Quantum Max Cut on a graph with 7 vertices and 13 edges

On 7 qubits, hᵢⱼ = (1 − SWAPᵢⱼ)/2 projects on a singlet. Bound the top eigenvalue λ of Σ hᵢⱼ over the 13 edges 1–2, 1–3, 2–3, 2–5, 3–4, 3–5, 3–6, 3–7, 4–5, 4–7, 5–6, 5–7, 6–7.

Bounds are rounded outwards (lower ones down, upper ones up). Percentages come from the printed bounds, and the share of λ that the matching achieves is rounded down.

Any state's score bounds λ from below. A maximum cut, {1,2,4,6,7} | {3,5}, misses 1–2, 3–5, 4–7, 6–7, and scores 9/2 as a product state. Singlets on the matching 1–3, 4–7, 5–6 leave 1/4 on the other edges, and score 3 + 10/4 = 5.5.

From above, a star of d edges has Σh ≤ (d+1)/2, so the positive parts of 2⟨h⟩ − 1 form a fractional matching. Its dual, yᵢ + yⱼ ≥ 1 with y = 1/2 on every vertex, gives λ ≤ (13 + 3.5)/2 = 8.25.

Squares of Hermitian operators are nonnegative, and expand by h² = h and {hᵢⱼ, hᵢₖ} = (hᵢⱼ + hᵢₖ − hⱼₖ)/2. Images are under (4 6).
  (4 − 2h₁₂ − h₂₃ − 3h₂₅)² = 16 − 8h₁₂ − 4.5h₂₃ − 10.5h₂₅ − h₁₃ − 3h₁₅ − 1.5h₃₅, weight 10
  (2 − (h₁₃ + h₃₄ + h₃₆ + h₃₇))² = 4 − 1.5(h₁₃ + h₃₄ + h₃₆ + h₃₇) − 0.5(h₁₄ + h₁₆ + h₁₇ + h₄₆ + h₄₇ + h₆₇), weight 22
  (3 − (h₁₃ + h₃₄ + h₃₅ + h₃₆ + h₃₇))² = 9 − 3(h₁₃ + h₃₄ + h₃₅ + h₃₆ + h₃₇) − 0.5(h₁₄ + h₁₅ + h₁₆ + h₁₇ + h₄₅ + h₄₆ + h₄₇ + h₅₆ + h₅₇ + h₆₇), weight 13
  (5 − 3(h₃₄ + h₄₇) − 2h₄₅)² = 25 − 13.5(h₃₄ + h₄₇) − 10h₄₅ − 3(h₃₅ + h₅₇) − 4.5h₃₇, weight 12, 2 images
  (6 − 3h₂₅ − 2(h₃₅ + h₄₅ + h₅₆ + h₅₇))² = 36 − 15h₂₅ − 11(h₃₅ + h₄₅ + h₅₆ + h₅₇) − 3(h₂₃ + h₂₄ + h₂₆ + h₂₇) − 2(h₃₄ + h₃₆ + h₃₇ + h₄₆ + h₄₇ + h₆₇), weight 14
  (5 − 3(h₃₇ + h₄₇ + h₆₇) − 2h₅₇)² = 25 − 9(h₃₇ + h₄₇ + h₆₇) − 7h₅₇ − 4.5(h₃₄ + h₃₆ + h₄₆) − 3(h₃₅ + h₄₅ + h₅₆), weight 12
  (3 − 2(h₁₂ + h₁₃ + h₂₃))² = 9 − 6(h₁₂ + h₁₃ + h₂₃), weight 39
The weighted sum is ≥ 0, with constant 10×16 + 22×4 + 13×9 + 2×12×25 + 14×36 + 12×25 + 39×9 = 2120. Dropping non-edges, each coefficient of −h should reach 316:
  1–2: 10×8 + 39×6 = 314, short by 2
  1–3: 10×1 + 22×1.5 + 13×3 + 39×6 = 316
  2–3: 10×4.5 + 14×3 + 39×6 = 321
  2–5: 10×10.5 + 14×15 = 315, short by 1
  3–4, 3–6: 22×1.5 + 13×3 + 12×13.5 + 14×2 + 12×4.5 = 316
  3–5: 10×1.5 + 13×3 + 3×12×3 + 14×11 = 316
  3–7: 22×1.5 + 13×3 + 2×12×4.5 + 14×2 + 12×9 = 316
  4–5, 5–6: 13×0.5 + 12×10 + 14×11 + 12×3 = 316.5
  4–7, 6–7: 22×0.5 + 13×0.5 + 12×13.5 + 14×2 + 12×9 = 315.5, short by 0.5 each
  5–7: 13×0.5 + 2×12×3 + 14×11 + 12×7 = 316.5
Since h ≤ 1, λ ≤ (2120 + 4)/316 < 6.7216.

Diagonalization certifies 6.20710 ≤ λ ≤ 6.20711. Measured from the lower end, the stars are 33% off and these squares 8.3%. At level k of a hierarchy, a semidefinite program finds the best sum of squares of degree-k polynomials in Paulis or swaps:
  Pauli level 1 (16 moments): λ ≤ 7.7501, 25% off
  swap level 1 (81 moments): λ ≤ 6.3359, 2.1% off
  Pauli level 2 (81 moments): λ ≤ 6.2822, 1.2% off
  swap level 2 (141 moments, 0.6 s): λ ≤ 6.20711, <0.001% off

Uncertified ⟨h⟩ at swap level 1 (in brackets, the top eigenstate), for one edge of each symmetry class: 0.60 (0.43) on 1–2, 0.62 (0.68) on 1–3, 0.25 (0.32) on 2–3, 0.79 (0.85) on 2–5, 0.55 (0.53) on 3–4, 0.29 (0.32) on 3–5, 0.15 (0.11) on 3–7, 0.46 (0.37) on 4–5, 0.71 (0.75) on 4–7, 0.21 (0.19) on 5–7. The relaxation puts 7.658 on the 21 pairs within {1…7}, where a total spin ≥ 1/2 allows (7 − 1)(7 + 3)/8 = 7.5. That constraint alone gives 6.3010, closing 27% of the gap. Summed before rounding, the relaxation puts 4.077 on 3–4, 3–5, 3–6, 3–7, 4–5, 4–7, 5–6, 5–7, 6–7, whose top eigenvalue is ≈ 4.000. That constraint alone gives 6.3216, closing 11% of the gap.

Total spin 7/2 scores 0. For each lower total spin S, the top eigenvalue, and its bound from swap level 1 with ⟨hS²⟩ = S(S+1)⟨h⟩ imposed:
  S = 5/2, irrep [6,1], dimension 7 − 1 = 6: 3.5; bound 3.501
  S = 3/2, irrep [5,2], dimension 21 − 7 = 14: x/2 ≈ 5.543, where x³ − 26x² + 220x − 606 = 0; bound 5.544
  S = 1/2, irrep [4,3], dimension 35 − 21 = 14: x/2 ≈ 6.207, where x² − 22x + 119 = 0; bound 6.266
Only S = 1/2 has a bound reaching λ.

By the printed squares alone, the matching achieves 5.5/6.7216 ≥ 81.8% of λ.